Bound states of a waveguide dead end with one lead

· · · · ↑ · ·
· · · · A B ·
· · · C D E F
· · · G H I J
· · K L M · ·
· N O · P · ·
Q R · · S · ·

A to S are unit squares. The arrow continues its row or column to infinity. With hard walls, bound the eigenvalues λₙ of −∇² below the continuum.

Bounds are rounded outwards (lower ones down, upper ones up). Gaps and binding energies come from the printed numbers.

The lead is 1 wide, so the continuum's edge is π² = 9.869604. Hersch's method gives each shared border its own number p, and adds p∫ψ² over that border to the energy on one side and −p∫ψ² on the other, which changes nothing in total. Each piece then separates into intervals with these Robin coefficients at their ends (∞ at walls), and λ₁ is at least the lowest piece's level. The table gives each interval's two coefficients and its ground state, with rounded constants and coordinates measured within the piece, and adds up the exact levels, each rounded down.

piece | x ends: ground state | y ends: ground state | level ≥
A | (∞, 0.21): sin(1.69x) | (−1.15, 2.83): sinh(1.02(1−y) + 0.38) | 2.87 − 1.04 = 1.83
B | (−0.21, ∞): sin(1.42(1−x)) | (−1.06, ∞): sinh(0.427(1−y)) | 2.02 − 0.19 = 1.83
C | (∞, −1.13): sinh(0.633x) | (−0.11, ∞): sin(1.50(1−y)) | −0.41 + 2.24 = 1.83
D | (1.13, 0.12): cos(0.979x − 0.86) | (0.04, 1.15): cos(0.932y − 0.043) | 0.95 + 0.86 = 1.81
E | (−0.12, 1.44): sin(0.885(1−x) + 0.55) | (0.23, 1.06): cos(1.02y − 0.22) | 0.78 + 1.04 = 1.82
F | (−1.44, ∞): sinh(1.20(1−x)) | (0.44, ∞): sin(1.81(1−y)) | −1.45 + 3.27 = 1.82
G | (∞, −0.5): sin(1.17x) | (0.4, 0.11): cos(0.686y − 0.53) | 1.35 + 0.47 = 1.82
H | (0.5, 0.56): cos(0.986x − 0.47) | (1.34, −0.04): cos(0.924y − 0.97) | 0.97 + 0.85 = 1.82
I | (−0.56, 0.89): sinh(0.390(1−x) + 0.47) | (∞, −0.23): sin(1.41y) | −0.16 + 1.98 = 1.82
J | (−0.89, ∞): sin(0.568(1−x)) | (∞, −0.44): sin(1.23y) | 0.32 + 1.50 = 1.82
K | (∞, −1.92): sinh(1.82x) | (1.93, ∞): sin(2.27(1−y)) | −3.33 + 5.17 = 1.84
L | (1.92, −0.54): sin(0.484x + 0.25) | (∞, −0.4): sin(1.26y) | 0.23 + 1.59 = 1.82
M | (0.54, ∞): sin(1.85(1−x)) | (2.83, −1.34): sinh(1.26y + 0.48) | 3.43 − 1.59 = 1.84
N | (∞, −1.96): sinh(1.87x) | (2.09, ∞): sin(2.31(1−y)) | −3.50 + 5.32 = 1.82
O | (1.96, ∞): sin(2.28(1−x)) | (∞, −1.93): sinh(1.83y) | 5.20 − 3.37 = 1.83
P | (∞, ∞): sin(πx) | (2.85, −2.83): sinh(2.83y + 2.8) | 9.86 − 8.01 = 1.85
Q | (∞, −2.85): sinh(2.83x) | (∞, ∞): sin(πy) | −8.02 + 9.86 = 1.84
R | (2.85, ∞): sin(2.43(1−x)) | (∞, −2.09): sinh(2.02y) | 5.92 − 4.07 = 1.85
S | (∞, ∞): sin(πx) | (∞, −2.85): sinh(2.83y) | 9.86 − 8.02 = 1.84

The lead at A, with p = −2.83, has π² − 2.83² ≥ 1.86. So λ₁ ≥ 1.81.

Cutting off a lead 1.5 widths down with a Robin wall of coefficient κ leaves a tail that costs at least its threshold minus κ². So λₙ is at least the smaller of that and the cut region's n-th level, which finite elements bound by Lehmann–Goerisch. The same functions, with tails that decay at the rate κ, give upper bounds. Binding is the edge minus the upper bound.

n | κ | lower | upper | binding/edge | gap/binding
1 | 2.803 | 2.00870 | 2.00872 | 79.6% | 0.00025%
2 | 2.482 | 3.70783 | 3.70786 | 62.4% | 0.00049%
3 | 2.183 | 5.10016 | 5.10021 | 48.3% | 0.0010%
4 | 1.897 | 6.26661 | 6.26668 | 36.5% | 0.0019%
5 | 1.47 | 7.70608 | 7.70616 | 21.9% | 0.0037%
6 | 1.368 | 7.99499 | 7.99532 | 19.0% | 0.018%
7 | 0.8233 | 9.19131 | 9.19152 | 6.87% | 0.031%
8 | 0.4735 | 9.64500 | 9.64524 | 2.27% | 0.11%

Neumann cuts at the arrows' tails leave level 9 at or above 9.955, so exactly eight levels lie below the edge. The maps give the trial probabilities in percent (uncertified), with the sign of ψ, or ± where both signs matter.

n = 1, with under 1% in the lead:
 ·  ·  ·  ·  4  3  ·
 ·  ·  ·  4 24 19  2
 ·  ·  ·  7 21 10  2
 ·  · <1  2  2  ·  ·
 · <1 <1  · <1  ·  ·
<1 <1  ·  · <1  ·  ·

n = 2, with under 1% in the lead:
  ·   ·   ·   ·  −3  −4   ·
  ·   ·   ·  +3  ±4 −17  −5
  ·   ·   · +18 +16  −5  −4
  ·   ·  <1 +11 +10   ·   ·
  ·  <1  <1   ·  <1   ·   ·
 <1  <1   ·   ·  <1   ·   ·

n = 3, with 1% in the lead (rounding makes the sum 99%):
  ·   ·   ·   · +15  +7   ·
  ·   ·   ·  +3 +17 ±10 −10
  ·   ·   ·  ±1  ±2 −16 −12
  ·   ·  <1  −2  −3   ·   ·
  ·  <1  <1   ·  <1   ·   ·
 <1  <1   ·   ·  <1   ·   ·

n = 4, with 1% in the lead:
  ·   ·   ·   · +11 +12   ·
  ·   ·   ·  −7 ±10  ±6  <1
  ·   ·   ·  ±5  ±9  −3  <1
  ·   ·  +2 +19 +13   ·   ·
  ·  <1  +1   ·  +1   ·   ·
 <1  <1   ·   ·  <1   ·   ·

n = 5, with under 1% in the lead:
  ·   ·   ·   ·  <1  <1   ·
  ·   ·   · +16  ±6  ±5 +11
  ·   ·   · +14 −16  ±9  +9
  ·   ·  +2  ±2  −6   ·   ·
  ·  +1  +2   ·  −1   ·   ·
 <1  <1   ·   ·  <1   ·   ·

n = 6, with under 1% in the lead:
  ·   ·   ·   ·  −1  −1   ·
  ·   ·   ·  −1  +1  ±1  −1
  ·   ·   ·  −1  ±1  ±1  −1
  ·   · +14  +2  −1   ·   ·
  · +28 +28   ·  <1   ·   ·
 +2 +15   ·   ·  <1   ·   ·

n = 7, with 5% in the lead:
  ·   ·   ·   ·  +8  +1   ·
  ·   ·   ·  <1  −2  −5  +1
  ·   ·   ·  ±1  +4  ±1  +3
  ·   · −16 −13  +4   ·   ·
  · +10  ±2   ·  +1   ·   ·
 +5 +18   ·   ·  <1   ·   ·

n = 8, with 22% in the lead:
  ·   ·   ·   · +17  ±3   ·
  ·   ·   ·  <1  ±1 −15  ±1
  ·   ·   ·  −1  +3  +8  +4
  ·   ·  +7  ±1  −2   ·   ·
  ·  −2  +3   ·  −1   ·   ·
 −2  −7   ·   ·  <1   ·   ·